Casimir bounds for spins 1 and 3/2 on a polyhedron of 12 triangles and 6 quadrilaterals

Sites 1, 2, 6, 9, 11, 12, 13, 14 have spin s = 1; sites 3, 4, 5, 7, 8, 10 have spin s = 3/2. H = Σ J Sᵢ·Sⱼ over 30 bonds:
J = 2 on 1–2, 1–6, 1–9, 2–6, 2–9, 6–9, 11–12, 11–13, 11–14, 12–13, 12–14, 13–14
J = 1 on the path 2–3–…–11, 2–4, 3–10, 3–11, 4–14, 5–7, 5–14, 7–13, 8–10, 8–13
Bound E₀, the lowest of its 2.7×10⁷ energies, by splitting H into solvable pieces.

Bounds are rounded outwards (lower ones down, upper ones up). Gaps, the slack and its shares come from the printed numbers.

If H is a sum of pieces, E₀ is at least the sum of their lowest eigenvalues. S(A) sums the spins on the sites A, so S(A)² = Σ s(s+1) + 2Σ Sᵢ·Sⱼ. Two such spins of sizes a and b, coupled to c (written a ⊗ b → c), have S(A)·S(B) = [c(c+1) − a(a+1) − b(b+1)]/2. Images are under the 12 symmetries generated by (3 4)(5 10)(6 9)(7 8)(11 14) and (1 12)(2 11)(4 10)(5 8)(6 13)(9 14).

Minimizing each bond, E₀ ≥ −12×2×1×(1 + 1) − 12×1×(3/2 + 1) − 6×(3/2)×(3/2 + 1) = −100.5. That would need S₂·S(1,3,4,6,9) = −3×2 − 2×2.5 = −11, below its minimum −7.

A star is a site with some of its neighbours. A linear program shares the couplings among stars:
  S₂·S(1,3,4,6,9) ≥ −1×(6 + 1) = −7 [6 images]
  S₁·S(2,6,9) ≥ −1×(3 + 1) = −4; likewise S₁₂·S(11,13,14)
  0.5 S₃·S(4,10) ≥ −0.5×(3/2)×(3 + 1) = −3; likewise S₄·S(3,5), S₅·S(4,7), S₇·S(5,8), S₈·S(7,10) and S₁₀·S(3,8)
Pairs in several pieces get their full J: 2×1 = 2 on 1–2, 2–6; 2×0.5 = 1 on 3–4 (and pairs equivalent by symmetry). So E₀ ≥ −6×7 − 2×4 − 6×3 = −68. No weights do better: ⟨Sᵢ·Sⱼ⟩ = −4/3 on 1–2, 2–6; −1.5 on 2–3; −3 on 3–4 (and images) obeys all such inequalities at this energy. But it makes S(1,2,6,9)² = 8 + 2×(−6×4/3) = −8, below its minimum 0.

Adding triangles and tetrahedra:
  S(1,2,6,9)² ≥ 0; likewise S(11,12,13,14)²
  0.5 S(2,3,4)² ≥ 0; likewise S(3,10,11)², S(4,5,14)², S(5,6,7)², S(7,8,13)² and S(8,9,10)²
Subtract the squares' s(s+1) terms, 11×2 + 6×3.75 = 44.5. So E₀ ≥ −44.5. Bicliques such as S(1,2)·S(6,9) gain nothing.

S(A)², S(B)² and S(A)·S(B) commute, so mixed pieces are solvable too, bonded or not:
  0.41 S₂·S(1,3,4,6,9) + 0.06 S(1,3,4,6,9)² is least at 1 ⊗ 3 → 2: 0.41×(−4) + 0.06×12 = −0.92 [6 images]
  −0.12 S(3,4)·S(11,12,13,14) + 0.01 S(3,4)² + 0.125 S(11,12,13,14)² is least at 0 ⊗ 0 → 0: −0.12×0 + 0.01×0 + 0.125×0 = 0 [6 images]
  −0.04 S(2,3)·S(5,6,14) + 0.01 S(2,3)² + 0.02 S(5,6,14)² is least at 5/2 ⊗ 5/2 → 5: −0.04×6.25 + 0.01×8.75 + 0.02×8.75 = 0.0125 [12 images]
  −0.04 S(2,3)·S(5,11,14) + 0.01 S(2,3)² + 0.02 S(5,11,14)² is least at 5/2 ⊗ 5/2 → 5: −0.04×6.25 + 0.01×8.75 + 0.02×8.75 = 0.0125 [12 images]
  0.43 S₃·S(2,4,10,11) + 0.08 S(2,4,10,11)² is least at 3/2 ⊗ 4 → 5/2: 0.43×(−7.5) + 0.08×20 = −1.625 [6 images]
  0.6 S₁·S(2,6,9) + 0.155 S(2,6,9)² is least at 1 ⊗ 1 → 0: 0.6×(−2) + 0.155×2 = −0.89 [2 images]
Pairs in several pieces get their full J: 0.6 + 0.41 + 3×0.25 + 2×0.12 = 2 on 1–2; 0.12 − 0.12 = 0 on 1–3; 0.43 + 0.41 + 0.16 + 3×0.04 + 2×0.02 − 0.04 − 0.12 = 1 on 2–3; 0.16 + 0.12 − 4×0.04 − 0.12 = 0 on 2–5; 2×0.41 + 0.31 + 3×0.25 + 0.12 + 2×0.04 − 2×0.04 = 2 on 2–6; 0.12 + 0.04 − 0.04 − 0.12 = 0 on 2–7; 0.16 + 2×0.04 − 6×0.04 = 0 on 2–11; 2×0.43 + 0.12 + 0.02 = 1 on 3–4; 0.16 − 4×0.04 = 0 on 3–5 (and pairs equivalent by symmetry). Subtract the squares' s(s+1) terms, 7.17×2 + 2.52×3.75 = 23.79. So E₀ ≥ −6×0.92 + 12×0.0125 + 12×0.0125 − 6×1.625 − 2×0.89 − 23.79 = −40.54.

Any state's mean energy bounds E₀ from above. A collinear state with 2, 3, 5, 6, 8, 11, 12 down frustrates 1–9, 2–3, 2–6, 3–11, 4–14, 5–6, 7–13, 9–10, 11–12, 13–14 and gives −6×2.25 − 8×2 − 6×1.5 + 6×1.5 + 4×2 = −21.5. In a coupled state Sᵢ acts as gᵢS(A) (projection theorem), with g = 1 at first. Joining A to B adds the energy K times the product S(A)·S(B), where K = Σ J gᵢgⱼ over the bonds between them:
  Align S(1,2) to 2: g = 1/2, inner bonds 2×1 = 2.
  Align S(3,8) to 3: g = 1/2.
  Align S(4,7) to 3: g = 1/2.
  Align S(6,9) to 2: g = 1/2, inner bonds 2×1 = 2.
  S₁₁ with S₁₄, 1 ⊗ 1 → 0: product (0 − 2 − 2)/2 = −2, K = 2, energy −4.
  S₁₂ with S₁₃, 1 ⊗ 1 → 0: product (0 − 2 − 2)/2 = −2, K = 2, energy −4.
  S(4,7) with S₅, 3 ⊗ 3/2 → 3/2: product (3.75 − 12 − 3.75)/2 = −6, K = 2×1×(1/2) = 1, energy −6; g scales by (12 − 6)/3.75 = 8/5 and −3/5.
  S(4,5,7) with S₁₀, 3/2 ⊗ 3/2 → 3: product (12 − 3.75 − 3.75)/2 = 2.25, K = 0, energy 0; g scales by 1/2 and 1/2.
  S(3,8) with S(4,5,7,10), 3 ⊗ 3 → 0: product (0 − 12 − 12)/2 = −12, K = 2×1×(2/5)×(1/2) + 2×1×(1/2)×(1/2) = 0.9, energy −10.8.
  S(1,2) with S(6,9), 2 ⊗ 2 → 0: product (0 − 6 − 6)/2 = −6, K = 4×2×(1/2)×(1/2) = 2, energy −12.
So E₀ ≤ 2×2 − 2×4 − 6 − 10.8 − 12 = −32.8, with S = 0.

method | certified E₀ | relative gap to −35.488
30 bonds | ≥ −100.500 | 183%
+ 230 stars | ≥ −68.000 | 92%
+ 16 triangles and tetrahedra | ≥ −44.500 | 25%
+ 12 bicliques | ≥ −44.500 | 25%
44 pieces as above | ≥ −40.540 | 14%
best mixed pieces found on pairs, ≤ 6 connected sites, stars or bicliques (0.2 s) | ≥ −40.384 | 14%
SDP, ⟨O†O⟩ ≥ 0 for O linear in the spins (13 moments, <0.1 s) | ≥ −44.501 | 25%
SDP, O quadratic (412 moments, 0.4 s) | ≥ −37.292 | 5.1%
collinear | ≤ −21.500 | 39%
coupled | ≤ −32.800 | 7.6%
matrix-product state (80 multiplets kept, S = 0, 3 s) | ≤ −35.488 | 0

Uncertified ⟨Sᵢ·Sⱼ⟩, averaged over images, in the matrix-product state (coupled state in brackets): −0.66 (−0.67) on 1–2, −0.40 (0.00) on 2–3, −0.59 (−0.67) on 2–6, −2.60 (−2.80) on 3–4. The last split's slack, −35.488 + 40.54 = 5.052, divides among its pieces by how far their means in that state (from unrounded correlations) exceed their minima:
piece | mean | minimum | share with images
0.43 S₃·S(2,4,10,11) + 0.08 S(2,4,10,11)² | −1.43 | −1.625 | 23%
−0.04 S(2,3)·S(5,6,14) + 0.01 S(2,3)² + 0.02 S(5,6,14)² | 0.105 | 0.0125 | 22%
0.41 S₂·S(1,3,4,6,9) + 0.06 S(1,3,4,6,9)² | −0.742 | −0.92 | 21%
−0.04 S(2,3)·S(5,11,14) + 0.01 S(2,3)² + 0.02 S(5,11,14)² | 0.089 | 0.0125 | 18%
−0.12 S(3,4)·S(11,12,13,14) + 0.01 S(3,4)² + 0.125 S(11,12,13,14)² | 0.102 | 0 | 12%
0.6 S₁·S(2,6,9) + 0.155 S(2,6,9)² | −0.808 | −0.89 | 3%
Rounding makes the shares total 99%.